Bazley's bounds for two anyons with statistics parameter 2/3 in a trap, with dipolar repulsion

Two anyons in a plane gain the phase exp(iπα), α = 2/3, on exchange, and their wavefunction vanishes at contact. They have H = ½(p₁² + p₂² + r₁² + r₂²) + V in oscillator units, with V = 1/r³ at distance r. E is the lowest level with relative angular momentum α and an unexcited centre of mass.

Bounds are rounded outwards (lower ones down, upper ones up). Gaps and other percentages come from the printed numbers.

Write the state as f(r) times the free r^(2/3) exp(−r²/4). On f, H = 8/3 + K + V, and means ⟨…⟩ have the weight r^(7/3) exp(−r²/2). Here Krᵏ = k rᵏ − k(k + 4/3) rᵏ⁻², so Kr² = −20/3 + 2r² and Kr⁴ = −(64/3)r² + 4r⁴. ⟨Krᵏ⟩ = 0 and ⟨r⟩ = μ = √2 Γ(13/6)/Γ(5/3) ≈ 1.695560 give ⟨r⁻³⟩ = (9/7)μ, ⟨r⁻¹⟩ = (3/7)μ, ⟨r²⟩ = 10/3, ⟨r³⟩ = (13/3)μ, ⟨r⁴⟩ = 160/9, ⟨r⁵⟩ = (247/9)μ, ⟨r⁶⟩ = 3520/27, ⟨r⁷⟩ = (6175/27)μ, ⟨r⁸⟩ = 98560/81, ⟨r⁹⟩ = (191425/81)μ and ⟨r¹¹⟩ = (7082725/243)μ.

K has eigenfunctions f₀ = 1, f₁ = 1 − (3/10)r² and f₂ = 1 − (3/5)r² + (9/160)r⁴, at 0, 2 and 4, and ⟨f₁²⟩ = ⟨1 − (3/5)r² + (9/100)r⁴⟩ = 1 − 2 + 8/5 = 3/5 and ⟨f₂²⟩ = ⟨1 − (6/5)r² + (189/400)r⁴ − (27/400)r⁶ + (81/25600)r⁸⟩ = 1 − 4 + 42/5 − 44/5 + 77/20 = 9/20. If P projects on the first n, Schwarz's inequality gives Bazley's V ≥ P(PV⁻¹P)⁻¹P. K plus this smaller operator is an n × n matrix with all other levels untouched, so its levels are lower bounds. V⁻¹ = r³ needs
⟨f₀|r³|f₀⟩ = ⟨r³⟩ = (13/3)μ
⟨f₀|r³|f₁⟩ = ⟨r³ − (3/10)r⁵⟩ = (13/3)μ − (247/30)μ = −(39/10)μ
⟨f₁|r³|f₁⟩ = ⟨r³ − (3/5)r⁵ + (9/100)r⁷⟩ = (13/3)μ − (247/15)μ + (247/12)μ = (169/20)μ
⟨f₀|r³|f₂⟩ = ⟨r³ − (3/5)r⁵ + (9/160)r⁷⟩ = (13/3)μ − (247/15)μ + (1235/96)μ = (117/160)μ
⟨f₁|r³|f₂⟩ = ⟨r³ − (9/10)r⁵ + (189/800)r⁷ − (27/1600)r⁹⟩ = (13/3)μ − (247/10)μ + (1729/32)μ − (7657/192)μ = −(1989/320)μ
⟨f₂|r³|f₂⟩ = ⟨r³ − (6/5)r⁵ + (189/400)r⁷ − (27/400)r⁹ + (81/25600)r¹¹⟩ = (13/3)μ − (494/15)μ + (1729/16)μ − (7657/48)μ + (283309/3072)μ = (62283/5120)μ.
Normalized, V⁻¹ ≈ [[7.347, −8.537, 1.848], [−8.537, 23.88, −20.28], [1.848, −20.28, 45.84]], which is inverted before rounding.
n = 1 gives the level 1/((13/3)μ) ≈ 0.136 < 2, so E − 8/3 ≥ 0.136.
For n = 2, inverting and adding K gives [[0.233, 0.083], [0.083, 2.072]], with lowest eigenvalue 1.1525 − √(0.9195² + 0.083²) ≈ 0.229 < 4, so E − 8/3 ≥ 0.229.
For n = 3, inverting and adding K gives [[0.3053, 0.1581, 0.0577], [0.1581, 2.1490, 0.0596], [0.0577, 0.0596, 4.0458]], with lowest eigenvalue 0.291 < 6, so E − 8/3 ≥ 0.291.

From above, ⟨1/r³ − (3/10)/r⟩ = (9/7)μ − (9/70)μ = (81/70)μ and ⟨1/r³ − (3/5)/r + (9/100)r⟩ = (9/7)μ − (9/35)μ + (9/100)μ = (783/700)μ give the Ritz matrix [[2.180, 2.533], [2.533, 5.161]], with lowest eigenvalue 3.6705 − √(1.4905² + 2.533²) ≈ 0.732. Here are the bounds on E − 8/3, with gaps relative to V's shift of this level, about 0.482.
n | lower | upper | gap
1 | 0.136 | 2.181 | 424%
2 | 0.229 | 0.732 | 104%
4 | 0.333 | 0.579 | 51%
8 | 0.414 | 0.515 | 21%
16 | 0.458 | 0.491 | 6.8%
32 | 0.4753 | 0.4832 | 1.6%
The last step divides the gap by 6.8/1.6 ≈ 4.3, and 78% of the rest is the lower bound's, measured from the middle of the final enclosure. Inner projections and Rayleigh–Ritz on 24 powers of r, odd ones included (0.26 s), give 0.4814971 ≤ E − 8/3 ≤ 0.4815000. Altogether 3.1481637 ≤ E ≤ 3.1481667.